Quantum bond vibrations in an acyclic C₁₃H₁₅⁺ skeleton

In a Su–Schrieffer–Heeger model without Coulomb terms, 12 π electrons in all, each of spin ½, move on 13 carbon atoms, bonded along 1–2–3–4–5–6–7–8–9–10, 7–12–13, 8–11. The one-electron matrix h has −t on each of the 12 bonds, and each t is the coordinate of its own untruncated oscillator, with the potential (t − 1)²/κ and the quantum ω. In units of an unstrained bond's hopping, κ = 0.6 and ω = 0.05. Enclose the ground energy E, counted from the free oscillators' zero-point energy.

Bounds are rounded outwards (lower ones down, upper ones up), and both terms of a bond's energy are rounded so as to lower it. The tables' gaps come from the printed numbers.

At t = 1, det(x + h) = x(x² − 2)(x¹⁰ − 10x⁸ + 33x⁶ − 42x⁴ + 20x² − 3). The occupied Hückel levels are −2.160, −1.779, −1.414, −1.169, −0.718, −0.537, which give −15.554. A Lewis structure that doubles 2–3, 4–5, 6–7, 8–11, 9–10, 12–13, at t = 1.6, gives E ≤ −6·2.6 = −15.6.

At any geometry the electrons' energy is at least −tr|X| − μ, with X = h − μ, and tr|X| ≤ tr(A + XA⁻¹X)/2 for every matrix A > 0. That is quadratic in the t's, so H lies above a set of softened harmonic oscillators. For μ = 0 and a diagonal A, each atom adds −A/2. A bond gains −ct², with c the mean of 1/A on its two atoms, and its ground energy is −c/(1 − κc) + (ω/2)(√(1 − κc) − 1).
A = 2, as in McClelland's bound, gives E ≥ −13·1 − 12(0.7143 + 0.0041) = −21.6208. Better, take A = 1.5 on the four atoms with one bond, 2 on the seven atoms with two bonds and 2.4 on the two atoms with three bonds:
three bonds of type 1–2: c = 7/12, 1 − κc = 13/20, energy −0.8975 − 0.0049
one bond of type 1–3: c = 13/24, 1 − κc = 27/40, energy −0.8025 − 0.0045
four bonds of type 2–2: c = 1/2, 1 − κc = 7/10, energy −0.7143 − 0.0041
three bonds of type 2–3: c = 11/24, 1 − κc = 29/40, energy −0.6322 − 0.0038
one bond of type 3–3: c = 5/12, 1 − κc = 3/4, energy −0.5556 − 0.0034
So E ≥ −(4·1.5 + 7·2 + 2·2.4)/2 − 3·0.9024 − 1·0.807 − 4·0.7184 − 3·0.636 − 1·0.559 = −21.2548.

From above, relaxing the bonds to t = 1 + κp, with p the bond order, moves the levels to −2.88, −2.45, −2.01, −1.68, −1.16, −0.87, at an elastic cost of 3.295. From the unrounded levels, that determinant gives E ≤ −18.811, and mixing in states with one phonon and one electron–hole pair gives E ≤ −18.829 (20 ms). The unrounded levels' HOMO–LUMO gap goes from 0.537 to 0.868. The tables give upper minus lower bound relative to the upper bound's gain over Hückel, here 3.275. The choice A = |X|, with μ at the Fermi level, makes the inequality exact at one geometry. At the relaxed one its diagonal is 1.39, 1.92, 1.73, 1.82, 1.77, 1.78, 2.00, 2.16, 1.88, 1.47, 1.31, 1.90, 1.41. The first two rows are worked above, and each later bound is a separate certificate with a full matrix A.
A | E ≥ | gap
a number | −21.6208 | 85%
by number of bonds | −21.2548 | 74%
|X| with every t ≈ 1.39 | −19.312 | 15%
|X| at the relaxed geometry | −18.901 | 2.2%
optimized (20 ms) | −18.900 | 2.2%

At the relaxed geometry the comparison potential touches the true one and is convex, so for classical nuclei that geometry is the global minimum (to 10⁻⁶ in energy). The optimized A leaves frequencies of 0.54, 0.58, 0.60, 0.62, 0.65, 0.70, 0.74, 0.78, 0.80, 0.83, 0.84, 0.85 times ω. Against the determinant it loses 0.089, 1.5% of that in the potential's minimum and 98.5% in zero-point energy, while the phonon admixture gains 0.018. Uncertified:
bonds | Hückel p | relaxed t | mean t in the lower bound
1–2 | 0.84 | 1.53 | 1.52
2–3 | 0.52 | 1.27 | 1.28
3–4 | 0.70 | 1.45 | 1.44
4–5 | 0.59 | 1.34 | 1.34
5–6 | 0.66 | 1.40 | 1.40
6–7 | 0.60 | 1.37 | 1.37
7–8 | 0.43 | 1.25 | 1.24
7–12 | 0.48 | 1.26 | 1.26
8–9 | 0.41 | 1.20 | 1.21
8–11 | 0.78 | 1.50 | 1.49
9–10 | 0.91 | 1.56 | 1.56
12–13 | 0.85 | 1.53 | 1.53

one change | range of relaxed t | E ≥, relaxed A | E ≥, optimized A | E ≤ | gap
ω = 0.03 | as above | −18.866 | −18.865 | −18.822 | 1.3%
ω = 0.3 | as above | −19.350 | −19.310 | −18.904 | 12%
ω = 0.5 | as above | −19.709 | −19.612 | −18.953 | 19%
ω = 1 | as above | −20.606 | −20.310 | −19.049 | 36%
κ = 0.1 | 1.04 to 1.09 | −16.109 | −16.109 | −16.095 | 2.6%
κ = 0.2 | 1.08 to 1.18 | −16.665 | −16.665 | −16.638 | 2.5%
κ = 0.3 | 1.11 to 1.28 | −17.222 | −17.222 | −17.183 | 2.4%
κ = 1.2 | 1.34 to 2.15 | unstable | −22.296 | −22.164 | 2.0%
κ = 1.5 | 1.40 to 2.45 | unstable | −24.032 | −23.851 | 2.2%